Weighted clusters for the spin-1 Heisenberg model on the square-octagon lattice, J = (1, 1)

Spins 1 sit on the infinite square-octagon lattice (4.8²). Its 2D cell has four sites (A1 to A4), and A4(0,−1) is A4 shifted by (0,−1) cells. Each cell's six bonds form two symmetry classes:
class 1, J₁ = 1: A1–A2, A1–A3, A2–A4, A3–A4 (making squares)
class 2, J₂ = 1: A1–A4(0,−1), A2–A3(1,0) (making dimers)
H = Σ J Sᵢ·Sⱼ counts each bond once, with ħ = 1. Bound the ground-state energy per site, e.

Bounds are rounded outwards (lower ones down, upper ones up), and a tiny safety margin can shift even round values. Unless stated otherwise, gaps and percentages come from the printed numbers.

Let c₁, c₂ be the means of ⟨S·S⟩ over each class. Then e = c₁ + 0.5 c₂. Adding angular momenta shows 2c₁ + c₂ ≥ −4 on a three-arm star (A1, A2, A3, A4(0,−1)). Multiplying by 0.5 gives e ≥ −2.0000.

Any state bounds e from above. These repeat a unit along the given cell vectors, perhaps with commuting or disjoint gates on top, so that interval arithmetic can evaluate them on the infinite lattice.
optimized unit | repeated by | e ≤
eight unentangled spins | (1,1) (1,−1) | −1.5 + 10⁻⁶
eight spins with 12 commuting gates exp(−iθSᶻSᶻ), one a bond, in local axes | (1,1) (1,−1) | −1.7696
one 8-site cluster | (1,1) (1,−1) | −1.7465
one 8-site cluster joined by two 3-site and one 2-site gate | (1,1) (1,−1) | −1.8284

For Anderson's cluster bound, spread one cell's total couplings, 4 for c₁ and 2 for c₂, over the matching terms in a cluster, to make an operator W. Averaged over its symmetry copies, ⟨W⟩ = 4e in the ground state, so e ≥ λ/4 for its lowest eigenvalue λ. The weights can be tuned, and other terms added with weights that cancel over equivalent places, since neither changes that average. These are six of 32 clusters tried with tuned weights, each the best trade-off of bound and simplicity in its size range, except V, picked as a weaker contrast:
I, A1 with its three neighbours: A1, A4(0,−1), A2, A3
II, A1 with its three neighbours and one further site: A1, A4(0,−1), A2, A3, A4
III, A1 with its three neighbours and three further sites: A1, A4(0,−1), A2, A3, A4, A2(−1,0), A3(1,0)
IV, a class-1 square with its four neighbours: A1, A2, A4, A3, A1(0,1), A2(−1,0), A3(1,0), A4(0,−1)
V, an octagon: A1, A2, A3(1,0), A1(1,0), A4(1,−1), A3(1,−1), A2(0,−1), A4(0,−1)
VI, A1 with its three neighbours and six further sites: A1, A4(0,−1), A2, A3, A4, A1(0,1), A2(−1,0), A3(1,0), A2(0,−1), A3(0,−1)

The table has certified lower bounds on e, with the number of free weights in brackets. The gap is from a row's best bound to the best trial state's energy, relative to that energy's magnitude, 1.8284.
cluster | sites | bonds by class | equal weights | tuned weights | added pair terms | added four-site terms | gap | seconds
I | 4 | 2+1 | −2.0001 | none free | none free | none free | 9.4% | <0.1
II | 5 | 4+1 | −2.0959 | −2.0001 (1) | −2.0001 (4) | none free | 9.4% | 0.2
III | 7 | 4+3 | −1.9672 | −1.9573 (2) | −1.9474 (12) | −1.9474 (33) | 6.5% | 0.3
IV | 8 | 4+4 | −1.9474 | none free | none free | none free | 6.5% | <0.1
V | 8 | 4+4 | −2.2138 | none free | none free | none free | 21% | <0.1
VI | 10 | 6+4 | −1.9480 | −1.9108 (4) | −1.8977 (28) | not run | 3.8% | 27
On VI, tuned weights close 31% of the gap from −1.9480 and added pair terms 11%. The 7 sites of III beat the 8 of V by 0.2664.

Number the sites of VI from 1 to 10. Each row's terms share its weight evenly.
for | terms | equal weight | mean in a ground state of that W | tuned weight
c₁ | 1–3, 1–4 | 4/3 | −1.282 | 2
c₁ | 2–9, 2–10 | 4/3 | −1.434 | 0.8
c₁ | 3–5, 4–5 | 4/3 | −1.204 | 1.2
c₂ | 1–2 | 0.5 | −0.936 | 1
c₂ | 3–8, 4–7 | 1 | −1.372 | 0.8
c₂ | 5–6 | 0.5 | −1.449 | 0.2
Equal weights let c₂ be −1.449 on 5–6 but −0.936 on the equivalent 1–2. Tuning gives these two terms the weights 0.20 and 1.0, and both means become −1.248 in a mixture of the tuned W's lowest states. For total Sᶻ = 0, 1, 2, 3, 4, W's lowest levels are −7.6433, −7.6433, −7.6433, −7.5164, −7.3014, and no other sector goes below the least of them. With these rounded weights, interval Cholesky factorization proves W ≥ −7.6433, so e ≥ −1.9109. The table's −1.9108 comes from a separate certificate, with the weights tuned to seven decimals.

That optimum still tells apart operators that the lattice makes equivalent. Added terms equalize the sets (a), (b) and (c) in turn, each the best of up to four tried, using five of the 24 further free weights.
set | added terms | mean just before its turn | weight
(a) | S·S on 2–7, 2–8 | −0.867 | 0.17
(a) | S·S on 6–7, 6–8 | −1.191 | −0.17
(b) | S·S on 1–5 | 0.927 | 0.32
(b) | S·S on 3–4 | 0.942 | −0.62
(b) | S·S on 9–10 | 1.000 | 0.3
(c) | S·S on 1–6 | −0.907 | 0.03
(c) | S·S on 2–5 | −0.857 | 0.2
(c) | S·S on 3–7, 4–8 | −0.882 | −0.23
The six earlier weights are now 1.56, 1.18, 1.26, 0.91, 0.87, 0.22. With this rounding, W ≥ −7.5956, so e ≥ −1.8989, a gain of 0.012. With unrounded weights, the three steps bring 60%, 35% and 5% of the gain. The table's −1.8977 comes from a separate certificate, with all 28 free weights tuned to seven decimals.

The best lower bound is the table's entry for VI with added pair terms, whose certificate isn't printed. So −1.8977 ≤ e ≤ −1.8284, which is 0.3284 to 0.3977 below the unentangled state's −1.5. Quantum Monte Carlo on 1024 sites at temperature 1/20 gives an uncertified −1.8429 ± 0.0004, 79% of the way from the lower bound to the upper.
uncertified mean | optimum of cluster VI | best trial state | difference × coefficient in e
c₁ | −1.2794 | −1.2415 | 0.0379
c₂ | −1.2365 | −1.1738 | 0.0314
The last column adds up to 0.0693, which is cluster VI's gap.

Reusing cluster IV, without added terms, at other values of J₂ gives these bounds, beside its uncertified means:
J₂ | e ≥ | c₁ | c₂
0.25 | −1.5457 | −1.46 | −0.68
0.5 | −1.6538 | −1.40 | −1.01
0.75 | −1.7918 | −1.35 | −1.18
1.25 | −2.1152 | −1.25 | −1.38
1.5 | −2.2927 | −1.20 | −1.45
2 | −2.6700 | −1.11 | −1.56
Used as a trial state at another J₂, the original ground state has energy e + (0.5 c₂)(J₂ − 1), which can't be below that row's bound. Since e ≤ −1.8284, J₂ = 2 gives c₂ ≥ (−2.6700 + 1.8284)/0.5 ≥ −1.684 and J₂ = 0.25 gives c₂ ≤ (−1.5457 + 1.8284)/(−0.375) ≤ −0.753.